Two strictly correlated electrons in a Gaussian cloud with a Gaussian core

In continuous three-dimensional space, two electrons have a density ρ that is the sum of a part ∝ exp(−r²), holding 1, and a part ∝ exp(−r²/9), holding 1. Pairs at distance d repel with w = 1/d. V is the least mean repulsion of any plan, a joint distribution of the two positions with density ρ.

Bounds on the repulsion are rounded outwards (lower ones down, upper ones up). Percentages come from the printed numbers, and the most that a wavefunction can save is rounded up.

The distance is at most r₁ + r₂, with equality on opposite sides of the centre. Its mean is therefore at most ∫rρ ≈ 1·1.128 + 1·3.385 = 4.513, and as w is falling and convex, V ≥ w(∫rρ) ≥ 0.221. Placing the second electron at −r₁ gives V ≤ ∫ρ/(4r) ≤ 0.377. Convexity also makes it best to match small radii with large ones, since swapping partners brings two distances closer together whenever one pair has both larger radii. With N(r) the mean number within r, the optimal plan has N(r₁) = t and N(r₂) = 2 − t, for t uniform in (0, 1). The two radii meet at r = 1.72.

To bound its energy, cut t into K equal slices. Since w is convex, a pair's mean repulsion in a slice is at least w at its mean distance (Jensen), and at most the chord of w there, drawn across all distances that the positions' ranges allow (w at the least, if they are unbounded). For K = 5, with the chords from unrounded radii:
t | inner radius | outer radius | mean distance | repulsion ≥ | ≤
0 to 0.2 | 0 to 0.696 | 4.57 to ∞ | 0.505 + 5.52 | 0.1659 | 0.2189
0.2 to 0.4 | 0.696 to 0.940 | 3.64 to 4.57 | 0.8224 + 4.076 | 0.2041 | 0.2072
0.4 to 0.6 | 0.940 to 1.16 | 2.90 to 3.64 | 1.051 + 3.266 | 0.2316 | 0.2346
0.6 to 0.8 | 1.16 to 1.40 | 2.21 to 2.90 | 1.280 + 2.552 | 0.2609 | 0.2649
0.8 to 1 | 1.40 to 1.72 | 1.72 to 2.21 | 1.5516 + 1.9449 | 0.2860 | 0.2899

Averaging over the slices, with the last upper bound standing for V in gap/V:
K | V ≥ | V ≤ | gap/V | time
1 | 0.221 | 0.583 | 157% | <0.01 s
2 | 0.227 | 0.298 | 31% | <0.01 s
5 | 0.22970 | 0.24310 | 5.8% | <0.01 s
20 | 0.23025 | 0.23176 | 0.66% | 0.03 s
100 | 0.230316 | 0.230471 | 0.067% | 0.2 s
500 | 0.2303221 | 0.2303412 | 0.0083% | 0.7 s

The dual certificate is the Kantorovich potential u, with u′(r) = w′(r + f), where f is the partner's radius, and u(∞) = 0. Then u(r₁) + u(r₂) − w(d) is greatest on the plan, where it equals 0.451, so V = ∫ρu − 0.451. Uncertified values:
r | N(r) | f | w(r + f) | u(r) | u(f)
0.24 | 0.010 | 7.12 | 0.136 | 0.448 | 0.139
0.41 | 0.049 | 5.95 | 0.157 | 0.444 | 0.164
0.62 | 0.150 | 4.89 | 0.181 | 0.438 | 0.194
0.82 | 0.296 | 4.08 | 0.204 | 0.431 | 0.225
1 | 0.454 | 3.435 | 0.225 | 0.422 | 0.254
1.2 | 0.633 | 2.78 | 0.251 | 0.411 | 0.291
1.3 | 0.718 | 2.49 | 0.264 | 0.404 | 0.311
1.5 | 0.869 | 2.01 | 0.285 | 0.389 | 0.346
1.8 | 1.041 | 1.643 | 0.290 | 0.364 | 0.377
2.5 | 1.286 | 1.295 | 0.264 | 0.310 | 0.405
3.6 | 1.589 | 0.952 | 0.220 | 0.246 | 0.425
4.9 | 1.851 | 0.619 | 0.181 | 0.194 | 0.438

Two independent electrons with this density would repel by half the Hartree energy, 0.4444. Keeping one inside r = 1.72 and one outside, at random angles, gives the outer one's ⟨1/r⟩ = 0.3300, which gains 53% of the possible saving. No wavefunction with this density can save more than 48.2% of the 0.4444.